Glauber dynamics of the Ising ferromagnet in a field on the cubic lattice with a site on every edge

Every site of the cubic lattice with a site on every edge (each corner site has 6 neighbours; each edge site has 2 neighbours) has a spin + or −. A configuration's weight has a factor 5/3 per bond with equal spins and 3 per +. At rate 1 each site is redrawn given the rest. Bound the generator's least nonzero decay rate Δ, for all large periodic systems whose sides are multiples of 6 cells.

All bounds and ranges are rounded outwards (lower limits down, upper ones up). The percentage width comes from the printed bounds.

Dobrushin's bound. A one-site difference between two coupled copies heals at rate 1. It spreads to a neighbour no faster than its influence, the total variation by which it changes that neighbour's law. So Δ ≥ 1 − Σ influence. Throughout, outside neighbours are treated as independent, even if shared or adjacent, which only adds cases. A site's law, as one neighbour (the partner) changes, with one row for each value of its odds:
other neighbours | odds +:− without the partner | P(+) if the partner is +, − | influence (decimals rounded up)
corner site:
+++++ | 3125:81 | 15625/15868, 625/652 | 0.0261
++++− | 125:9 | 625/652, 25/28 | 75/1141
+++−− | 5:1 | 25/28, 3/4 | 1/7
++−−− | 9:5 | 3/4, 27/52 | 3/13
+−−−− | 81:125 | 27/52, 243/868 | 675/2821
−−−−− | 729:3125 | 243/868, 2187/17812 | 0.1572
edge site:
+ | 5:1 | 25/28, 3/4 | 1/7
− | 9:5 | 3/4, 27/52 | 3/13
With the largest influences rounded up, weighting corner and edge sites 12:7 multiplies each term by the neighbour's weight over the site's, and 1 − max((7/2)·3/13, (24/7)·0.2393) gives Δ ≥ 0.179.

Pairs. Minus the generator is a sum H of projectors hₓ = 1 − (conditional average over site x), which commute unless adjacent, so H² ≥ H + Σ{h,h′} over bonds. Also {h,h′} ≥ −c(th + h′/t) for any t > 0, with c the two sites' maximal correlation given the rest. The largest distinct values:
their odds without each other | joint weights | c²
5:1, 9:5 | [[225,75], [27,25]] | 3600²/(300·52·252·100) = 3/91
9:5, 9:5 | [[81,27], [27,25]] | 1296²/(108·52·108·52) = 9/169
81:125, 5:1 | [[2025,243], [1875,625]] | 810000²/(2268·2500·3900·868) = 0.0342
81:125, 9:5 | [[729,243], [675,625]] | 291600²/(972·1300·1404·868) = 0.0552
729:3125, 5:1 | [[18225,2187], [46875,15625]] | 0.0225
729:3125, 9:5 | [[6561,2187], [16875,15625]] | 0.0363
So c ≤ 0.235. Then weighting corner and edge sites 7:4 multiplies each term by the neighbour's weight over the site's, and 1 − max((24/7)·0.235, (7/2)·0.235) gives Δ ≥ 0.1775.

The coefficient of h may depend on the other sites, which h leaves alone. An exact check shows {h,h′} + ah + a′h′ ≥ 0 with these a, listed by the site's odds without its partner, for partner +, −:
corner site: 3125:81 → 0.1, −0.07; 125:9 → 0.13, −0.06; 5:1 → 0.18, −0.03; 9:5 → 0.23, 0.02; 81:125 → 0.27, 0.08; 729:3125 → 0.21, 0.1
edge site: 5:1 → 0.29, 0.1; 9:5 → 0.48, 0.29
Over its bonds, a site's a add up, for example, to −0.07 + 5·0.13 = 0.58 amid +++++− (corner); −2·0.06 + 4·0.18 = 0.6 amid ++++−− (corner); −3·0.03 + 3·0.23 = 0.6 amid +++−−− (corner); 4·0.02 + 2·0.27 = 0.62 amid ++−−−− (corner); 2·0.29 = 0.58 amid ++ (edge); 0.1 + 0.48 = 0.58 amid +− (edge); 2·0.29 = 0.58 amid −− (edge). The largest possible sum is 0.62, so Δ ≥ 0.38.

Clusters. A semidefinite program shares the products in H² among the bonds and the connected sets of k sites, so that each set's Σb{h,h′} + Σah is ≥ 0 for every boundary. Then Δ ≥ 1 − Σa, summed over the sets that contain a site.
k | shapes | boundary cases | Δ ≥ (each a constant) | Δ ≥ (each a depends on the neighbours) | unknowns in the latter | seconds
2 | 1 | 12 | 0.185 | 0.429 | 16 | 0.01
3 | 2 | 48 | 0.258 | 0.511 | 54 | 0.05
4 | 2 | 88 | 0.272 | 0.540 | 84 | 0.3
5 | 4 | 259 | 0.284 | 0.571 | 158 | 7
Without the positive products of non-neighbours, k = 5 gives 0.456.

Upper bound. Δ ≤ ⟨H²⟩/⟨H⟩ for any test function. Take Σεₓuₓ, with u = 1, −1 on +, − and ε of one sign, of size 2:1 on corner and edge sites. With dₓ = hₓuₓ, the ratio is 1 + 2Σ_bonds Re(ε*ε′)⟨dd′⟩/Σ_sites |ε|²⟨d²⟩. Each average lies between its extremes over all boundary conditions of a surrounding patch:
patch | ⟨d²⟩ corner | ⟨d²⟩ edge | ⟨dd′⟩ | Δ ≤
8 sites (0.01 s) | 0.152 to 0.346 | 0.404 to 0.694 | −0.0731 to −0.0221 | 0.847
10 sites (0.02 s) | 0.153 to 0.327 | 0.407 to 0.586 | −0.0621 to −0.0222 | 0.827
14 sites (0.04 s) | 0.155 to 0.294 | 0.413 to 0.458 | −0.0476 to −0.0226 | 0.788
20 sites (0.6 s) | 0.156 to 0.264 | 0.414 to 0.45 | −0.0419 to −0.0229 | 0.772
Per cell, the last is 1 + (−24·0.0229)/(4·0.264 + 3·0.45). So 0.571 ≤ Δ ≤ 0.772, a width of 26% of the upper bound.